The order of the low levels of BeHeH⁵⁺ (line with spacings R and 3R/2, R = 1 bohr)

Two electrons move in the continuum around fixed nuclei: H, He and Be lie on a line in that order, with spacings R and 3R/2, where R = 1. In atomic units Ĥ = h₁ + h₂ + 1/r₁₂, with h = −∇²/2 − 1/r_H − 2/r_He − 4/r_Be. Energies omit the nuclear repulsion, 2/1 + 8/1.5 + 4/2.5 ≈ 8.933. The point group is C∞v, of whose rotations about the z axis only multiples of 45° are used to sort the states. Levels are numbered 1¹Σ⁺, 2¹Σ⁺, … in each sector. How much of their order can be proved?

Bounds are rounded outwards (lower ones down, upper ones up). Gaps come from the printed numbers.

The states of h below −1.59 are counted by the eigenvalues above 1 of its Birman–Schwinger kernel. Expanding that in 1518 Sturmians, with a bound on the rest, shows that eigenvalue number 19 is at most 0.965, so there are only 18: 8×σ + 4×π + δ. Gaussian orbitals |i⟩ approximate those, and 2×π + 4×σ more allow for correlation. Bounds on their residuals prove h ≥ Σ eᵢ|i⟩⟨i| − 1.59(1 − P), where P projects on all 26. These are the main ones used below, with their radius about the centre of charge, their mean inverse distance from each kind of centre (which shows where they sit) and their e:

orbital | √⟨r²⟩ | ⟨1/r_H⟩ | ⟨1/r_He⟩ | ⟨1/r_Be⟩ | e
1σ | 0.880 | 0.40 | 0.68 | 3.99 | −9.755
2σ | 0.987 | 0.93 | 2.13 | 0.78 | −5.586
1π | 1.33 | 0.45 | 0.70 | 1.01 | −3.655
3σ | 1.44 | 1.08 | 0.99 | 0.90 | −3.509
4σ | 1.8 | 0.33 | 0.49 | 1.06 | −3.215
5σ | 2.0 | 0.75 | 0.96 | 0.58 | −2.640
2π | 1.8 | 0.62 | 0.75 | 0.66 | −2.617

Without repulsion a configuration has its bare energy, the sum of its e. A state with an electron outside P is only known to lie above −9.755 − 1.59 = −11.345, a ceiling on every bound from these orbitals. Bazley's projection restores part of the repulsion: by Cauchy–Schwarz, 1/r₁₂ is at least the operator that is (Q r₁₂ Q)⁻¹ on a set Q of configurations and 0 elsewhere, so that replacement lowers every level. Here Q holds all 676 products, and the true Ĥ in the same space gives upper bounds (7.2 s). Each gap is relative to the level's distance below the one-electron ion at −9.745.

level | leading configuration (uncertified) | its bare energy | lower | upper | gap
1¹Σ⁺ | (1σ)² 97% | −9.755 − 9.755 = −19.510 | −17.391 | −17.148 | 3.3%
1³Σ⁺ | 1σ 2σ 99% | −9.755 − 5.586 = −15.341 | −14.656 | −14.635 | 0.43%
2¹Σ⁺ | 1σ 2σ 97% | −9.755 − 5.586 = −15.341 | −14.608 | −14.572 | 0.75%
2³Σ⁺ | 1σ 3σ 92% | −9.755 − 3.509 = −13.264 | −12.582 | −12.554 | 1.0%
1³Π | 1σ 1π 94% | −9.755 − 3.655 = −13.410 | −12.582 | −12.550 | 1.1%
1¹Π | 1σ 1π 90% | −9.755 − 3.655 = −13.410 | −12.529 | −12.478 | 1.9%
3¹Σ⁺ | 1σ 3σ 87% | −9.755 − 3.509 = −13.264 | −12.511 | −12.456 | 2.0%
3³Σ⁺ | 1σ 4σ 92% | −9.755 − 3.215 = −12.970 | −12.209 | −12.180 | 1.2%
4¹Σ⁺ | 1σ 4σ 81% | −9.755 − 3.215 = −12.970 | −12.133 | −12.071 | 2.7%
4³Σ⁺ | 1σ 5σ 88% | −9.755 − 2.640 = −12.395 | −11.840 | −11.796 | 2.1%
5¹Σ⁺ | 1σ 5σ 77% | −9.755 − 2.640 = −12.395 | −11.810 | −11.747 | 3.1%
2³Π | 1σ 2π 93% | −9.755 − 2.617 = −12.372 | −11.784 | −11.739 | 2.3%
2¹Π | 1σ 2π 88% | −9.755 − 2.617 = −12.372 | −11.757 | −11.691 | 3.4%

The same calculation puts every other level at −11.401 or above, so exactly 5·1 + 2·2 + 4·3 + 2·6 = 33 states lie lower, counting each level's spin and spatial degeneracy. The proved order is 1¹Σ⁺ < 1³Σ⁺ < 2¹Σ⁺ < {2³Σ⁺, 1³Π} < {1¹Π, 3¹Σ⁺} < 3³Σ⁺ < 4¹Σ⁺ < {4³Σ⁺, 5¹Σ⁺, 2³Π, 2¹Π}, with chains of overlapping enclosures in braces. Within braces, 4³Σ⁺ lies below 2³Π and 2¹Π. Repulsion puts 2³Σ⁺ below 1¹Π, although 1σ 3σ starts 0.146 above 1σ 1π.

Separate Temple–Lehmann bounds with correlated Gaussians narrow 1¹Σ⁺ to [−17.1641128, −17.1640683], 1³Σ⁺ to [−14.6366605, −14.6366054], 2¹Σ⁺ to [−14.57554, −14.57532] and 1³Π to [−12.555556, −12.554781].

Where one configuration makes up at least half of both a triplet and a singlet of the same symmetry, the best of these enclosures test Hund's rule. The means are those of the pure configuration in each spin:

configuration | levels | ⟨r₁₂⟩ | ⟨1/r₁₂⟩ | singlet − triplet | lower level
1σ 2σ | 1³Σ⁺, 2¹Σ⁺ | 1.57, 1.54 | 0.714, 0.788 | [0.0610654, 0.0613405] | triplet
1σ 3σ | 2³Σ⁺, 3¹Σ⁺ | 1.75, 1.70 | 0.760, 0.908 | [0.043, 0.126] | triplet
1σ 1π | 1³Π, 1¹Π | 1.31, 1.25 | 0.915, 1.05 | [0.025781, 0.077556] | triplet
1σ 4σ | 3³Σ⁺, 4¹Σ⁺ | 1.42, 1.39 | 0.834, 1.01 | [0.047, 0.138] | triplet
1σ 5σ | 4³Σ⁺, 5¹Σ⁺ | 2.24, 2.23 | 0.558, 0.586 | [−0.014, 0.093] | undecided
1σ 2π | 2³Π, 2¹Π | 1.97, 1.96 | 0.623, 0.669 | [−0.018, 0.093] | undecided